Interstitial ordering on the tetragonal lattice of chains, with a hard core, V₂, V₃ and V₃′

The infinite tetragonal lattice of chains consists of the integer points (x, y, z), with metric R² = 3x² + 3y² + z². Each site has an occupation n = 0 or 1, and H = Σ V nᵢnⱼ, counting each pair once, with couplings labelled by symmetry class. No two particles may form a pair of class 1. The particles model guest atoms in the parallel tunnels of a framework, ignoring any lower symmetry of the host.

class | R² | example | pairs per site
1 | 1 | (0,0,0) to (0,0,1) | 1
2 | 3 | (0,0,0) to (1,0,0) | 2
3 | 4 | (0,0,0) to (1,0,1), Δz = ±1 | 4
3′ | 4 | (0,0,0) to (0,0,2), Δz = ±2 | 1

Bound the least energy per site E₀ at each filling θ from 0 to close packing, for (V₂, V₃, V₃′) = (−12, −3, 2), (20, −6, 17), (4, 2, 1), (12, 9, 11), (3, 1, −2) and (8, 5, −6).

With spatial averages θ = ⟨n⟩ and P = ⟨nᵢnⱼ⟩, the energy per site is E = 2V₂P₂ + 4V₃P₃ + V₃′P₃′. An inequality that holds in every state of a small cluster can be averaged over all the cluster's symmetry images. That makes it a linear constraint on these moments in any configuration, periodic or not. Below, a, b, c, … are the values on a cluster's sites, in order, and brackets give the classes of their pairs. Coexisting domains of two structures attain the chord between their points (θ, E). Kanamori's method proves a chord to be E₀ by writing E minus the chord as a sum of nonnegative terms.

For (−12, −3, 2), E = −24P₂ − 12P₃ + 2P₃′. A search of periodic cells suggests these structures, with moments (θ, P₂, P₃, P₃′):
I: the empty lattice; (0, 0, 0, 0); E = 0
II: particles only where z ≡ 0 mod 3 (3-site cell); (1/3, 1/3, 0, 0); E = −8
III: particles only where z ≡ 0 mod 2 (2-site cell); (1/2, 1/2, 0, 1/2); E = −11

On the right triangle a (0,0,0), b (1,0,0), c (0,0,1) [ac excluded; ab in class 2; bc in 3], the integer N = a−b+c has ⟨N⟩ = θ and ⟨N²⟩ = 3θ − 2P₂ − 2P₃, so N(N−1) ≥ 0 gives L₁ = θ − P₂ − P₃ ≥ 0.
Chord I–II is exact, as E + 24θ = 24L₁ + 12P₃ + 2P₃′ ≥ 0.
On the straight row a (0,0,0), b (0,0,1), c (0,0,2) [ab, bc excluded; ac in 3′], (a+b+c−1)(a+b+c−2) ≥ 0 gives L₂ = 1 − 3θ + P₃′ ≥ 0.
Chord II–III is exact, as E − (−18θ − 2) = 24L₁ + 2L₂ + 12P₃ ≥ 0.
On (0,0,0), (0,0,2) [in class 3′], L₃ = ⟨b(1−a)⟩ = θ − P₃′ ≥ 0.
Also 1/2 − θ = (1/2)L₂ + (1/2)L₃, so III is close-packed.

So at chemical potential μ the ground state has θ = 1/3 for −24 < μ < −18. A linear program at fixed θ also bounds E₀, starting from the range that the one-site moment leaves each term alone (Fréchet's inequalities). The table gives its bound at the θ of II and III as larger clusters are admitted, and the worst gap there, relative to |E| = 11 of III.

θ | 1/3 | 1/2 | gap
each term alone (Fréchet) | −12 | −18 | 64%
plus L on ≤ 3 sites | −8 | −11 | 0

For (20, −6, 17), E = 40P₂ − 24P₃ + 17P₃′. The candidates are:
I: θ = 0, E = 0
IV: particles only where x + y − z ≡ 0 mod 3 (3-site cell); (1/3, 0, 1/6, 0); E = −4
V: particles only where x + y + z ≡ 0 mod 2 (2-site cell); (1/2, 0, 1/2, 1/2); E = −7/2

On (0,0,0), (1,0,1), (0,0,2) [ab, bc in 3; ac in 3′], (a−b+c)(a−b+c−1) ≥ 0 gives L₄ = θ − 2P₃ + P₃′ ≥ 0.
Chord I–IV is exact, as E + 12θ = 12L₄ + 40P₂ + 5P₃′ ≥ 0.
Chord IV–V is exact, as E − (3θ − 5) = 5L₂ + 12L₄ + 40P₂ ≥ 0.
So θ = 1/3 for −12 < μ < 3. At θ = 1/3 the linear program's bound, with Fréchet's inequalities always kept, drops from −4 to −8 without L₄. No other single L matters there.

For (4, 2, 1), E = 8P₂ + 8P₃ + P₃′. The candidates are:
I: θ = 0, E = 0
VI: particles only where 2x + 2y + z ≡ 0 mod 4 (4-site cell); (1/4, 0, 0, 0); E = 0
IV: θ = 1/3, E = 4/3
V: θ = 1/2, E = 9/2

Chord I–VI is exact, as E = 8P₂ + 8P₃ + P₃′ ≥ 0.
On the rectangle a (0,0,0), b (1,0,0), c (0,0,1), d (1,0,1) [ac, bd excluded; ab, cd in 2; ad, bc in 3], N = a+b+c+d has ⟨N⟩ = 4θ and ⟨N²⟩ = 4θ + 4P₂ + 4P₃, so (N−1)(N−2) ≥ 0 gives L₅ = 1 − 4θ + 2P₂ + 2P₃ ≥ 0.
Chord VI–IV is exact, as E − (16θ − 4) = 4L₅ + P₃′ ≥ 0.
Chord IV–V is exact, as E − (19θ − 5) = L₂ + 4L₅ ≥ 0.
So θ = 1/4 for 0 < μ < 16 and θ = 1/3 for 16 < μ < 19. At θ = 1/2 the linear program's bound drops from 9/2 to 4 without L₂ and 1/2 without L₅. No other single L matters there.

For (12, 9, 11), E = 24P₂ + 36P₃ + 11P₃′. The candidates are:
I: θ = 0, E = 0
VI: θ = 1/4, E = 0
III: θ = 1/2, E = 35/2

Chord I–VI is exact, as E = 24P₂ + 36P₃ + 11P₃′ ≥ 0.
On a (0,0,−1), b (0,0,0), c (1,0,0), d (0,0,1) [ab, bd excluded; bc in 2; ac, cd in 3; ad in 3′], N = a+b+c+d has ⟨N⟩ = 4θ and ⟨N²⟩ = 4θ + 2P₂ + 4P₃ + 2P₃′, so (N−1)(N−2) ≥ 0 gives L₆ = 1 − 4θ + P₂ + 2P₃ + P₃′ ≥ 0.
Chord VI–III is exact, as E − (70θ − 35/2) = (13/2)L₅ + 11L₆ + P₃ ≥ 0.
So θ = 1/4 for 0 < μ < 70. At θ = 1/2 the linear program's bound drops from 35/2 to 29/2 without L₅. No other single L matters there.

For (3, 1, −2), E = 6P₂ + 4P₃ − 2P₃′. The candidates are:
I: θ = 0, E = 0
VII: particles only at (0,0,0), with periods (0,0,2), (1,1,0), (1,−1,0) (4-site cell); (1/4, 0, 0, 1/4); E = −1/2
V: θ = 1/2, E = 1

Chord I–VII is exact, as E + 2θ = 2L₃ + 6P₂ + 4P₃ ≥ 0.
Chord VII–V is exact, as E − (6θ − 2) = 2L₃ + 2L₅ + 2P₂ ≥ 0.
So θ = 1/4 for −2 < μ < 6. At θ = 1/2 the linear program's bound drops from 1 to 0 without L₅. No other single L matters there.

For (8, 5, −6), E = 16P₂ + 20P₃ − 6P₃′. The candidates are:
I: θ = 0, E = 0
VII: θ = 1/4, E = −3/2
III: θ = 1/2, E = 5

Chord I–VII is exact, as E + 6θ = 6L₃ + 16P₂ + 20P₃ ≥ 0.
Chord VII–III is exact, as E − (26θ − 8) = 6L₃ + 8L₅ + 4P₃ ≥ 0.
So θ = 1/4 for −6 < μ < 26. At θ = 1/2 the linear program's bound drops from 5 to 2 without L₅. No other single L matters there.

The searches whose results were kept took 0.02 s, with candidate clusters and inequalities already listed.